A ground-state bootstrap for the transverse-field Ising chain

Each site n ∈ ℤ has a spin ½, with Pauli matrices Xₙ, Yₙ, Zₙ, and

H = Σₙ [−XₙXₙ₊₁ − 0.75 Zₙ].

Without a trial state, bound ⟨ZₙZₙ₊₂⟩ and the energy per site, e, in every translation-invariant ground state.

Bounds are rounded outwards (lower ones down, upper ones up). Widths and percentages come from the printed bounds.

A ground state is stationary and no local operator A can lower its energy, so ⟨[H, A]⟩ = 0 and ⟨A†[H, A]⟩ ≥ 0. Here

[H, Xₙ] = 2i(−0.75Yₙ),
[H, Yₙ] = 2i(0.75Xₙ − Xₙ₋₁Zₙ − ZₙXₙ₊₁),
[H, Zₙ] = 2i(Xₙ₋₁Yₙ + YₙXₙ₊₁).

A semidefinite program over locally translation-invariant density matrices on three spins gives only ⟨ZₙZₙ₊₂⟩ ≥ −1. Each line adds one equation, or the real part of one inequality, rescaled and with its strings translated to the origin. It was picked for its gain and brevity, from up to 12 violated ones tried at that step. Its value at the previous optimum and the program's new bound follow. Any last steps that gained almost nothing are left out.
- A = 2X₁ + 2iY₁ − Z₁X₂: ⟨35Z₁ + 46X₁X₂ + 6Y₁Y₂ − 16X₁X₃ + 8X₁Z₂X₃⟩ ≥ 40 (was 0.00), and now ⟨ZₙZₙ₊₂⟩ ≥ −0.393.
- A = X₁Y₂: ⟨4Z₁ − 3X₁X₂ + 3Y₁Y₂ + 4X₁Z₂X₃⟩ = 0 (was 3.02), and now ⟨ZₙZₙ₊₂⟩ ≥ −0.180.
- A = 3X₁ + iY₁: ⟨15Z₁ + 4X₁X₂⟩ ≥ 9 (was 7.77), and now ⟨ZₙZₙ₊₂⟩ ≥ −0.114.
- A = 2Z₂ − 2iX₁Y₂ + Y₁Y₂: ⟨19Z₁ + 39X₁X₂ − 3Y₁Y₂ − 6Z₁Z₂ − 16X₁X₃ − 4X₁Z₂X₃ − 8Z₁X₂X₃⟩ ≥ 22 (was 21.30), and now ⟨ZₙZₙ₊₂⟩ ≥ −0.109.

Starting afresh from ⟨ZₙZₙ₊₂⟩ ≤ 1:
- A = Z₁ − X₁X₂ − iY₁X₂: ⟨16Z₁ + 19X₁X₂ − 3Y₁Y₂ − 6Z₁Z₂ − 8X₁X₃ + 4X₁Z₂X₃⟩ ≥ 14 (was 0.00), and now ⟨ZₙZₙ₊₂⟩ ≤ 0.972.
- A = 2X₁ + 2iY₁ + iZ₁Y₂: ⟨19Z₁ + 34X₁X₂ − 6Y₁Y₂ + 8X₁Z₂X₃⟩ ≥ 24 (was 17.67), and now ⟨ZₙZₙ₊₂⟩ ≤ 0.963.
- A = X₁Y₂: ⟨4Z₁ − 3X₁X₂ + 3Y₁Y₂ + 4X₁Z₂X₃⟩ = 0 (was 1.97), and now ⟨ZₙZₙ₊₂⟩ ≤ 0.897.

Starting afresh from e ≤ 1.185:
- A = Z₁ − X₁X₂ − iY₁X₂: ⟨16Z₁ + 19X₁X₂ − 3Y₁Y₂ − 6Z₁Z₂ − 8X₁X₃ + 4X₁Z₂X₃⟩ ≥ 14 (was −35.08), and now e ≤ −0.521.
- A = 2X₁ + 2iY₁ + iZ₁Y₂: ⟨19Z₁ + 34X₁X₂ − 6Y₁Y₂ + 8X₁Z₂X₃⟩ ≥ 24 (was 11.30), and now e ≤ −0.688.
- A = X₁Y₂: ⟨4Z₁ − 3X₁X₂ + 3Y₁Y₂ + 4X₁Z₂X₃⟩ = 0 (was 2.67), and now e ≤ −0.720.

The state may be averaged over complex conjugation and over the Pauli strings that commute with H, which settles many equations. With the remaining ones that fit the window (for single strings A within it), and the inequalities of all A on k adjacent spins, the bounds are as follows. Widths are those of e, relative to the estimate |e| ≈ 1.14647 from the trial state below.

spins | k | equations | ⟨ZₙZₙ₊₂⟩ | e | width / |e| | time
3 | 2 | 2 | 0.014 to 0.882 | −1.185 to −0.887 | 26% | 0.1 s
4 | 3 | 12 | 0.167 to 0.601 | −1.165 to −0.999 | 14% | 0.3 s
5 | 3 | 56 | 0.174 to 0.526 | −1.156 to −1.035 | 11% | 0.6 s
6 | 3 | 240 | 0.176 to 0.480 | −1.1517 to −1.057 | 8.3% | 10 s

A matrix-product state of bond dimension 16 has ⟨ZₙZₙ₊₂⟩ = 0.1771 and proves e ≤ −1.14647. On six spins:

conditions | ⟨ZₙZₙ₊₂⟩
equations only | −0.502 to 0.507
equations, k = 1 | 0.121 to 0.499
equations, k = 2 | 0.154 to 0.483
equations, k = 3 | 0.176 to 0.480
e ≤ −1.14647 only | 0.129 to 0.336
equations, k = 3, e ≤ −1.14647 | 0.176 to 0.244

The interval from commutators, of width 0.304, is 1.5 times wider than the one from the trial energy, of width 0.207. On six spins positivity alone gives e ≥ −1.1517, and commutators add nothing to these digits. Without a trial state, the best bounds are 0.176 ≤ ⟨ZₙZₙ₊₂⟩ ≤ 0.480 and −1.1517 ≤ e ≤ −1.057. They come from the first table's row for six spins. The programs' certificates are not printed.